Raising a lower bound with batches of operators: 8 electrons in 6 orbitals of formaldonitrone

Formaldonitrone (CH₃NO, SMILES C=[NH+][O-]). It lies in the xy plane. Bond lengths in Å: C–N 1.29; N–O 1.24; C–H5 1.07. We keep 8 electrons in 6 localized RHF/def2-SVP orbitals, and freeze the other 16. Filled in the mean field: 1 = σ(C–H5), 2 = πz(C–N), 3 = p(O), 4 = pz(O). Empty: 5 = πz*(C–N–O), 6 = σ*(C–H5).

Let a_p and b_p remove an up and a down electron from orbital p, and E_pq = a_p†a_q + b_p†b_q. Then H = Σ h_pq E_pq + ½ Σ (pq|rs) (E_pq E_rs − δ_qr E_ps) is defined by these rounded integrals, with h_pq = h_qp and (pq|rs) = (qp|rs) = (rs|pq). Any others are set to zero. That can drop small repulsion integrals. With that and the rounding, this H is only a model of the active space. Energies are in millihartree.
h11 = −2979, h22 = −2991, h33 = −3408, h44 = −3358, h55 = −2777, h66 = −2066, h13 = 25, h16 = −260, h24 = −181, h25 = 139, h36 = −43, h45 = −193
(11|11) = 711, (11|22) = 373, (11|33) = 187, (11|44) = 212, (11|55) = 381, (11|66) = 647, (22|22) = 509, (22|33) = 300, (22|44) = 324, (22|55) = 482, (22|66) = 370, (33|33) = 753, (33|44) = 630, (33|55) = 362, (33|66) = 192, (44|44) = 647, (44|55) = 387, (44|66) = 215, (55|55) = 494, (55|66) = 378, (66|66) = 644
(12|12) = 17, (14|14) = 4, (15|15) = 23, (16|16) = 152, (24|24) = 24, (25|25) = 139, (26|26) = 11, (34|34) = 32, (35|35) = 6, (36|36) = 2, (45|45) = 92, (46|46) = 2, (56|56) = 16
(11|13) = 7, (11|16) = 9, (11|24) = −43, (11|25) = 92, (11|36) = −12, (11|45) = −77, (22|13) = −3, (22|16) = 74, (22|24) = 13, (22|25) = −50, (22|45) = −67, (33|13) = −6, (33|16) = 26, (33|24) = 38, (33|25) = −62, (33|36) = 26, (33|45) = 145, (44|13) = −5, (44|16) = 32, (44|24) = 37, (44|25) = −59, (44|36) = 20, (44|45) = 140, (55|13) = −3, (55|16) = 81, (55|24) = 11, (55|25) = −37, (55|36) = 3, (55|45) = −37, (66|13) = 6, (66|16) = −4, (66|24) = −40, (66|25) = 88, (66|36) = −12, (66|45) = −73
(12|14) = −8, (12|15) = 19, (12|26) = 11, (12|46) = −5, (12|56) = 14, (13|16) = −5, (13|25) = 2, (14|15) = −10, (14|26) = −5, (14|46) = 3, (14|56) = −7, (15|26) = 13, (15|46) = −6, (15|56) = 17, (16|24) = −12, (16|25) = 30, (16|36) = 4, (16|45) = −20, (24|25) = −54, (24|36) = 2, (24|45) = 11, (25|36) = −4, (25|45) = −14, (26|46) = −5, (26|56) = 13, (34|35) = 13, (36|45) = 9, (46|56) = −6

E₀ is the lowest energy of this finite-basis H for 8 electrons with total spin 0. ⟨H⟩ is linear in the moments γ_pq = ⟨E_pq⟩ and Γ(pq|rs) = ⟨E_pq E_rs⟩ − δ_qr γ_ps, the spin-free one- and two-electron reduced density matrices (RDMs). As H is real, we can take the state to be real, with γ_pq = γ_qp and Γ(pq|rs) = Γ(rs|pq) = Γ(qp|sr). Minimizing ⟨H⟩ over all values of the moments that meet a chosen set of necessary conditions is a semidefinite program, and gives a lower bound (the variational 2-RDM method, or bootstrap).

Our operators are the excitations E_pq, the triplet excitations M_pq = √6 b_p†a_q, the singlet pairs S_pq = b_q a_p + b_p a_q, the triplet pairs T_pq = √6 a_q a_p, the hole pairs S† and T†, and c_p = √2 a_p and c†. The square roots only clear fractions. Averaging a state over all directions of its spin leaves γ and Γ unchanged, so we always do so, for trial states too. Then γ and Γ determine the averages of our operators' products, through ⟨a_p†a_q⟩ = γ_pq/2, ⟨a_p†b_r†b_s a_q⟩ = [2Γ(pq|rs) + Γ(ps|rq)]/6 and ⟨a_p†a_r†a_s a_q⟩ = [Γ(pq|rs) − Γ(ps|rq)]/6, and the same with a and b exchanged.

The N-representability conditions that we impose are:
- Sum rules, two for the number of electrons and one for the total spin: Σ γ_pp = 8, Σ_r Γ(pq|rr) = 7γ_pq and Σ_r Γ(pr|rq) = −2γ_pq.
- The square O†O has ⟨O†O⟩ ≥ 0 for every real combination O of the operators in a chosen basis, so that their moment matrix ⟨A†B⟩ is positive semidefinite. It has a block for each type of operator, and the constant 1 counts as type E. Complete blocks give the P (S, T), Q (S†, T†) and G (E, M) conditions.

For a cubic operator O, the three-body terms cancel in the anticommutator {O†, O} = O†O + OO†, which we take as its square. So ⟨{O†, O}⟩ ≥ 0 is one more condition on the same moments (Erdahl). Cubic operators in the basis get blocks of their own, with entries ⟨{A†, B}⟩. The blocks Ec and Ma hold the products E_pq c_r (spin 1/2) and M_pq a_r (spin 3/2), and if complete they give the T2 condition. Sc and Ta hold S_pq c_r (spin 1/2) and T_pq a_r (spin 3/2), and give T1. Not all are independent, as S_pq c_r + S_qr c_p + S_rp c_q = 0.

This H is small enough to diagonalize, so we do that first. To make a trial state, we take the main kets of the exact lowest state, and optimize and round their amplitudes. This trial state, which we don't normalize, gives an upper bound. In its kets, pq creates the singlet pair a_p†b_q† + a_q†b_p†, and pp creates a_p†b_p†.
ψ = 1000|11 22 33 44⟩ − 180|11 33 44 55⟩ − 106|11 22 33 55⟩ − 84|22 33 44 66⟩ − 67|11 24 33 55⟩ − 21|11 22 33 45⟩ + 17|12 33 44 56⟩ + 16|33 44 55 66⟩ − 11|22 33 44 55⟩ − 10|14 22 33 56⟩ + 9|22 33 55 66⟩ − 7|11 22 36 44⟩ − 6|11 22 36 45⟩ − 6|11 25 33 44⟩ + 6|24 33 55 66⟩ + 5|16 22 33 45⟩ + 5|16 22 33 55⟩ − 4|11 33 44 66⟩ − 3|11 22 44 55⟩ + 3|11 25 36 44⟩ + 3|13 22 44 66⟩ − 3|16 25 33 44⟩ − 2|11 22 36 55⟩ − 2|11 24 33 66⟩ + 2|22 33 45 66⟩
Its energy is U ≈ −14954.654, and its correlation energy, counted from its first ket, is 53. The orbitals hold 1.98, 1.93, 2.00, 1.97, 0.10 and 0.02 electrons. By the gap we mean U minus the lower bound, and by a gain or loss a rise or fall of the lower bound. We also use E₀ to judge our progress and decide when to stop.

We start with every linear and quadratic operator in the basis. The bound is then −14956.352.

For a large molecule, one solve for each operator is too slow, so here we add batches of up to 7. A candidate is an operator or small group that would give its block a negative eigenvalue at the minimizer, and its square is that of the lowest eigenvector. In each round we shortlist up to 80 candidates, by cheap estimates that use ψ. Choices are made before rounding, and ties or very near ties are broken arbitrarily. Gains, losses and computed bounds follow from the rounded gaps, so a very small gain or loss shows as zero. Moments, matrix entries, weights and other diagnostics are each rounded from unrounded values, so they can disagree in the last digits, or show as zero when small. Numbers are computed in floating point unless they are called proved. Proved bounds are rounded outwards, and the windows between them come from the printed numbers, as do percentages. By the minimizer we mean the optimal moments, taken near their analytic centre if they aren't unique.

If a square averages to −v at the minimizer, forcing it up to zero should raise the bound by about kv²/2, where k is its stiffness. A new operator often gains more than that, since it allows other squares too. One extra solve gives the stiffness of every square: 1/k = gᵀ(∇²Φ)⁻¹g, where g is the gradient of that average with respect to the independent moments, and Φ = −μ Σ log det is the interior-point solver's barrier, summed over the blocks and scalar inequalities, at the central path's point with μ = gap/200.

Candidates can overlap, if they push the minimizer the same way. With C_ij = g_iᵀ(∇²Φ)⁻¹g_j, the overlap of two is C_ij/√(C_ii C_jj), and a batch's joint estimate is the maximum of w·v − wᵀCw/2 over weights w ≥ 0. We fill batches in several ways: by violation per operator, by estimate per operator, by whatever adds most to the joint estimate per operator, and by estimate within each of the two most promising blocks, if that gives a full batch that is new. To offset the factors √6, we divide the violations in blocks Ma and Ta by 1.5 before comparing them. We then solve again for each batch and keep the best. The gains of single candidates and pairs are shown only for comparison, and the pairs are mostly those with the lowest and highest overlaps.

The dual solution is a certificate: it writes ⟨H⟩ as the bound plus nonnegative terms, such as weighted squares. A term's slack is its value in ψ, so the slacks add up to the gap and show where the bound, or ψ, falls short. In a tight certificate, an operator's square can therefore have a large weight only if the operator nearly annihilates ψ. A certificate's split into squares isn't unique, so squares that we quote in different places can come from different splits.

Round 1. The gap is 1.698.
Terms with most slack, taking at most one from each block: the square of E56 − 0.81 E12 + 0.48 E14 + 0.36 E21 + … with weight 38 has 0.74; the square of T25† − 0.52 T45† − 0.41 T24† − 0.36 T16† + … with weight 46 has 0.22.
The candidates in any of the batches:
add | lowest eigenvector of the enlarged matrix | eigenvalue −v | eigenvector's square in ψ | k | kv²/2 | gain
E12c6, E21c6, E26c1, E56c6 | 0.8 E21c6 − 0.5 E26c1 + 0.2 E56c6 − 0.1 E12c6 | −0.0072 | 0.0025 | 35000 | 0.91 | 0.673
E21c1, E51c6, E56c1 | 0.8 E56c1 − 0.5 E51c6 + 0.3 E21c1 | −0.0068 | 0.0030 | 9700 | 0.22 | 0.313
E21c1, E56c1 | E56c1 + 0.3 E21c1 | −0.0048 | 0.0028 | 11000 | 0.13 | 0.149
E21c6, E56c6 | E21c6 + 0.2 E56c6 | −0.0038 | 0.0024 | 43000 | 0.31 | 0.346
E51c6 | E51c6 | −0.00071 | 0.0018 | 38000 | 0.010 | 0.025
M11a6, M21a5 | M11a6 − 0.1 M21a5 | −0.0046 | 0.0012 | 33000 | 0.35 | 0.367
M21a6 | M21a6 | −0.00037 | 0.0014 | 24000 | 0.002 | 0.002
S15c6 | S15c6 | −0.0010 | 0.0011 | 24000 | 0.012 | 0.024
S56c1, S66c2 | S56c1 + 0.2 S66c2 | −0.0053 | 0.0023 | 5200 | 0.073 | 0.092
Some pairs of them:
one | other | overlap | gain from both
E21c1, E51c6, E56c1 | S56c1, S66c2 | 0.91 | 0.313
E21c1, E56c1 | E21c6, E56c6 | 0.38 | 0.455
E21c1, E56c1 | E51c6 | −0.54 | 0.313
E21c1, E56c1 | S56c1, S66c2 | 0.94 | 0.149
The batches:
filled by | candidates | sum of estimates | joint estimate | gain
most violated | S56c1, S66c2; E21c1, E56c1; E21c6, E56c6; S15c6 | 0.525 | 0.33 | 0.456
highest estimates | E12c6, E21c6, E26c1, E56c6; M11a6, M21a5; S15c6 | 1.272 | 1.0 | 0.675
best joint estimate | E12c6, E21c6, E26c1, E56c6; M21a6; S15c6; E51c6 | 0.934 | 1.0 | 0.673
block Ec only | E12c6, E21c6, E26c1, E56c6; E21c1, E51c6, E56c1 | 1.13 | 1.0 | 0.716
We keep E12c6, E21c1, E21c6, E26c1, E51c6, E56c1 and E56c6. The new certificate has E12c6 in the square of E21c6 − 0.47 E26c1 − 0.31 E56c1 − 0.1 E12c6 + …, with weight 90.

Round 2. The gap is 0.982.
The candidates in any of the batches:
add | eigenvector | −v | in ψ | k | kv²/2 | gain
E15c6 | 0.9 E51c6 − 0.4 E56c1 − 0.2 E21c1 + 0.019 E15c6 + … | −0.0012 | 0.0019 | 60000 | 0.043 | 0.038
E41c1 | 0.8 E56c1 − 0.4 E51c6 − 0.3 E26c1 − 0.3 E41c1 + … | −0.0019 | 0.0031 | 29000 | 0.052 | 0.061
E41c6 | 0.6 E21c6 − 0.6 E41c6 − 0.3 E26c1 + 0.3 E56c6 + … | −0.0021 | 0.0029 | 37000 | 0.082 | 0.145
E46c1 | 0.6 E26c1 − 0.6 E46c1 − 0.4 E21c6 − 0.2 E56c1 + … | −0.0015 | 0.0019 | 35000 | 0.039 | 0.067
E46c6 | 0.8 E56c1 − 0.4 E51c6 + 0.3 E21c1 + 0.04 E46c6 + … | −0.0022 | 0.0025 | 42000 | 0.10 | 0.089
E51c1 | 0.9 E21c6 − 0.5 E26c1 + 0.2 E56c6 − 0.03 E51c1 + … | −0.0014 | 0.0015 | 160000 | 0.16 | 0.141
E53c1 | 0.7 E21c6 − 0.5 E56c1 − 0.3 E26c1 − 0.01 E53c1 + … | −0.00034 | 0.0026 | 220000 | 0.013 | 0.025
E65c6 | 0.6 E51c6 − 0.5 E21c6 + 0.4 E26c1 + 0.3 E65c6 + … | −0.0012 | 0.0032 | 35000 | 0.025 | 0.055
E66c5 | 0.8 E21c6 − 0.4 E26c1 − 0.2 E56c1 + 0.08 E66c5 + … | −0.00036 | 0.0024 | 700000 | 0.045 | 0.040
Some pairs of them:
one | other | overlap | gain from both
E15c6 | E46c6 | 0.01 | 0.162
E41c1 | E46c6 | 0.92 | 0.097
E41c1 | E66c5 | −0.29 | 0.105
E65c6 | E66c5 | 0.62 | 0.067
The batches:
filled by | candidates | sum of estimates | joint estimate | gain
most violated | E46c6; E41c6; E41c1; E46c1; E51c1; E15c6; E65c6 | 0.501 | 0.41 | 0.471
highest estimates | E51c1; E46c6; E41c6; E41c1; E66c5; E15c6; E46c1 | 0.521 | 0.46 | 0.466
best joint estimate | E51c1; E46c6; E41c6; E66c5; E15c6; E46c1; E53c1 | 0.482 | 0.46 | 0.503
We keep E15c6, E41c6, E46c1, E46c6, E51c1, E53c1 and E66c5.

Round 3. The gap is 0.479.
Slack in each block or other part of the certificate, leaving out any that rounds to zero: E 0.161, M 0.036, S 0.047, S† 0.054, T† 0.044, Ec 0.137.
Terms with most slack: the square of E21c6 − 0.49 E41c6 − 0.43 E56c1 − 0.43 E26c1 + … with weight 71 has 0.10; the square of E25 + 0.66 E66 + 0.65 E11 − 1.07 + … with weight 99 has 0.09.
The candidates in any of the batches:
add | eigenvector | −v | in ψ | k | kv²/2 | gain
E11c5, E15c1 | 0.6 E15c1 − 0.6 E51c6 + 0.5 E56c1 + 0.3 E11c5 + … | −0.0027 | 0.0012 | 26000 | 0.095 | 0.055
E16c2 | 0.8 E26c1 − 0.5 E46c1 − 0.2 E56c1 + 0.08 E16c2 + … | −0.00070 | 0.00029 | 330000 | 0.081 | 0.047
E16c4 | 0.8 E26c1 − 0.6 E46c1 − 0.2 E56c1 − 0.06 E16c4 + … | −0.00031 | 0.00045 | 570000 | 0.027 | 0.018
E23c6 | 0.6 E21c6 + 0.5 E51c6 + 0.4 E23c6 − 0.3 E41c6 + … | −0.00049 | 0.00079 | 29000 | 0.003 | 0.010
E24c5 | 0.8 E21c6 − 0.4 E56c1 − 0.4 E41c6 − 0.008 E24c5 + … | −0.000011 | 0.00068 | 4900000 | <0.001 | 0.001
E41c3 | 0.9 E51c6 − 0.3 E56c1 − 0.2 E41c6 + 0.08 E41c3 + … | −0.00045 | 0.00088 | 220000 | 0.022 | 0.016
E51c3 | 0.7 E51c6 + 0.5 E21c6 − 0.3 E41c6 + 0.011 E51c3 + … | −0.00035 | 0.00090 | 350000 | 0.021 | 0.022
E65c6 | 0.6 E51c6 + 0.6 E65c6 − 0.4 E56c1 + 0.2 E66c5 + … | −0.0026 | 0.0015 | 25000 | 0.085 | 0.051
M51a6, M62a6, M65a6 | 0.7 M51a6 − 0.7 M65a6 − 0.2 M62a6 | −0.0032 | 0.0011 | 12000 | 0.061 | 0.023
M51a6, M65a6 | 0.7 M65a6 − 0.7 M51a6 | −0.0027 | 0.0014 | 11000 | 0.040 | 0.018
Some pairs of them:
one | other | overlap | gain from both
E11c5, E15c1 | E65c6 | 0.89 | 0.066
E16c2 | E16c4 | 0.77 | 0.051
E16c2 | E24c5 | −0.16 | 0.048
E16c2 | E65c6 | 0.05 | 0.101
The batches:
filled by | candidates | sum of estimates | joint estimate | gain
most violated | E65c6; E11c5, E15c1; M51a6, M65a6; E16c2; E23c6 | 0.304 | 0.17 | 0.122
highest estimates | E65c6; E16c2; E11c5, E15c1; E16c4; E41c3; E51c3 | 0.331 | 0.17 | 0.138
best joint estimate | E65c6; E16c2; E51c3; M51a6, M62a6, M65a6; E24c5 | 0.248 | 0.19 | 0.122
We keep E11c5, E15c1, E16c2, E16c4, E41c3, E51c3 and E65c6.

Round 4. The gap is 0.341.
Slack by part: E 0.134, M 0.035, S 0.017, S† 0.034, T† 0.024, Ec 0.097.
The candidates in any of the batches:
add | eigenvector | −v | in ψ | k | kv²/2 | gain
E14c6, E52c2, E54c2 | 0.7 E21c6 − 0.5 E26c1 − 0.4 E41c6 + 0.2 E46c1 + … | −0.00012 | 0.00047 | 360000 | 0.003 | 0.008
E16c5 | 0.7 E56c1 − 0.4 E51c6 − 0.4 E21c6 − 0.009 E16c5 + … | −0.00018 | 0.00082 | 230000 | 0.004 | 0.010
E21c3 | 0.6 E21c6 − 0.5 E26c1 − 0.4 E41c6 + 0.03 E21c3 + … | −0.000059 | 0.00051 | 1500000 | 0.003 | 0.005
E23c6 | 0.6 E21c6 + 0.5 E23c6 + 0.4 E51c6 − 0.4 E56c1 + … | −0.00021 | 0.00071 | 33000 | 0.001 | 0.004
E26c6 | 0.7 E56c1 − 0.6 E51c6 + 0.2 E21c1 − 0.019 E26c6 + … | −0.00048 | 0.00065 | 110000 | 0.013 | 0.017
E42c5 | 0.8 E21c6 − 0.4 E41c6 − 0.3 E26c1 − 0.021 E42c5 + … | −0.000030 | 0.00043 | 5500000 | 0.002 | 0.004
E53c6 | 0.5 E51c6 + 0.5 E21c6 − 0.4 E26c1 + 0.06 E53c6 + … | −0.000078 | 0.00063 | 290000 | 0.001 | 0.003
E56c3 | 0.6 E51c6 − 0.5 E56c1 + 0.4 E21c6 − 0.09 E56c3 + … | −0.00017 | 0.00078 | 260000 | 0.004 | 0.007
E61c5 | 0.5 E21c6 + 0.4 E26c1 − 0.4 E46c1 − 0.02 E61c5 + … | −0.000071 | 0.00025 | 3400000 | 0.009 | 0.008
E64c1 | 0.6 E26c1 − 0.5 E21c6 + 0.3 E65c6 − 0.011 E64c1 + … | −0.00021 | 0.00053 | 150000 | 0.003 | 0.006
E65c1 | 0.6 E56c1 − 0.6 E51c6 − 0.3 E26c1 − 0.04 E65c1 + … | −0.00031 | 0.00094 | 90000 | 0.004 | 0.007
Some pairs of them:
one | other | overlap | gain from both
E16c5 | E26c6 | 0.84 | 0.030
E26c6 | E61c5 | −0.03 | 0.025
E42c5 | E56c3 | 0.07 | 0.011
E53c6 | E56c3 | 0.80 | 0.008
The batches:
filled by | candidates | sum of estimates | joint estimate | gain
most violated | E26c6; E65c1; E64c1; E23c6; E16c5; E56c3; E53c6 | 0.030 | 0.013 | 0.055
highest estimates | E26c6; E61c5; E65c1; E56c3; E16c5; E64c1; E21c3 | 0.040 | 0.025 | 0.062
best joint estimate | E26c6; E61c5; E21c3; E42c5; E14c6, E52c2, E54c2 | 0.030 | 0.026 | 0.037
We keep E16c5, E21c3, E26c6, E56c3, E61c5, E64c1 and E65c1.

Round 5. The gap is 0.279.
The candidates in any of the batches:
add | eigenvector | −v | in ψ | k | kv²/2 | gain
E22c5 | 0.7 E21c6 − 0.4 E26c1 − 0.4 E41c6 + 0.01 E22c5 + … | −0.000022 | 0.00030 | 6000000 | 0.001 | 0.002
E23c1 | 0.7 E56c1 − 0.4 E26c1 − 0.3 E21c6 − 0.023 E23c1 + … | −0.000052 | 0.00027 | 1100000 | 0.001 | 0.003
E25c2 | 0.7 E21c6 − 0.4 E41c6 − 0.4 E56c1 − 0.016 E25c2 + … | −0.000017 | 0.00031 | 8300000 | 0.001 | 0.002
E41c1 | 0.7 E56c1 − 0.3 E21c6 + 0.3 E26c1 − 0.2 E41c1 + … | −0.00030 | 0.00037 | 99000 | 0.004 | 0.010
E42c5 | 0.7 E21c6 − 0.4 E26c1 − 0.4 E41c6 − 0.017 E42c5 + … | −0.000021 | 0.00032 | 6400000 | 0.001 | 0.002
E43c1 | 0.8 E56c1 − 0.4 E21c6 − 0.3 E51c6 + 0.05 E43c1 + … | −0.000079 | 0.00029 | 980000 | 0.003 | 0.006
E43c6 | 0.6 E26c1 − 0.5 E21c6 + 0.4 E41c6 + 0.2 E43c6 + … | −0.000043 | 0.00039 | 250000 | <0.001 | 0.001
E46c3 | 0.6 E21c6 − 0.5 E56c1 − 0.3 E41c6 + 0.1 E46c3 + … | −0.000039 | 0.00039 | 740000 | 0.001 | 0.002
E52c5, E55c2, E55c5 | 0.7 E21c6 − 0.4 E56c1 − 0.4 E41c6 − 0.3 E26c1 + … | −0.000043 | 0.00035 | 2700000 | 0.002 | 0.004
E55c5 | 0.7 E21c6 − 0.4 E26c1 − 0.4 E41c6 − 0.014 E55c5 + … | −0.000019 | 0.00030 | 6100000 | 0.001 | 0.002
E61c2 | 0.7 E26c1 − 0.5 E46c1 − 0.3 E51c6 − 0.004 E61c2 + … | −0.000022 | 0.00018 | 1400000 | <0.001 | 0.001
Some pairs of them:
one | other | overlap | gain from both
E22c5 | E42c5 | 0.95 | 0.003
E22c5 | E61c2 | 0.07 | 0.003
E41c1 | E46c3 | −0.04 | 0.014
E42c5 | E55c5 | 0.97 | 0.002
The batches:
filled by | candidates | sum of estimates | joint estimate | gain
most violated | E41c1; E43c1; E23c1; E43c6; E46c3; E22c5; E61c2 | 0.010 | 0.008 | 0.027
highest estimates | E41c1; E43c1; E23c1; E22c5; E42c5; E25c2; E55c5 | 0.012 | 0.008 | 0.023
best joint estimate | E41c1; E43c1; E22c5; E46c3; E52c5, E55c2, E55c5 | 0.011 | 0.009 | 0.028
We keep E22c5, E41c1, E43c1, E46c3, E52c5, E55c2 and E55c5.

With 35 operators added, the bound is −14954.905 and the gap is 0.251. We stop here, because none of the batches that we try next would close even a twentieth of the gap.

Gains from completing one block: Ec → 0.211; Ma → 0.128; Sc → 0.028; Ta → 0.000.
Completing every cubic block would leave a gap of 0.040.

The sum-of-squares certificate for the conditions that we chose, rounded to rational numbers and verified in exact arithmetic, proves E₀ ≥ −14954.905. These are some of its main squares:
weight | operator | slack
369 | E16 + 0.09 E55 + 0.09 E22 − 0.14 + … | 0.036
156 | E25 + 0.3 E11 + 0.29 E66 − 0.77 + … | 0.053
48 | M25 + 0.67 M45 − 0.36 M44 − 0.36 M22 + … | 0.012
76 | E56c1 − 0.73 E21c6 + 0.3 E41c6 + 0.25 E51c6 + … | 0.024
71 | E51c6 − 0.35 E26c1 + 0.27 E46c1 − 0.14 E41c6 + … | 0.013
30 | E26c1 − 0.54 E21c6 − 0.41 E46c1 + 0.27 E41c6 + … | 0.015
The sum E11 + E66 counts the electrons in σ(C–H5) and σ*(C–H5) together, and that number fluctuates much less than its parts: its variance is 0.00083 in ψ, against 0.030 for E11 alone.
Since E51c6 takes an electron from the nearly empty σ*(C–H5), and its adjoint puts an electron into the nearly full σ(C–H5), both nearly annihilate ψ, and its square averages to only 0.0018 there.
Since E26c1 takes an electron from the nearly empty σ*(C–H5), and its adjoint puts an electron into the nearly full σ(C–H5), both nearly annihilate ψ, and its square averages to only 0.0020 there.

With the trial state, we have proved −14954.905 ≤ E₀ ≤ −14954.654, a window of 0.251, or 0.47% of ψ's correlation energy. Our earlier diagonalization gave E₀ ≈ −14954.686, so the lower bound is off by 0.219 and the upper by 0.032.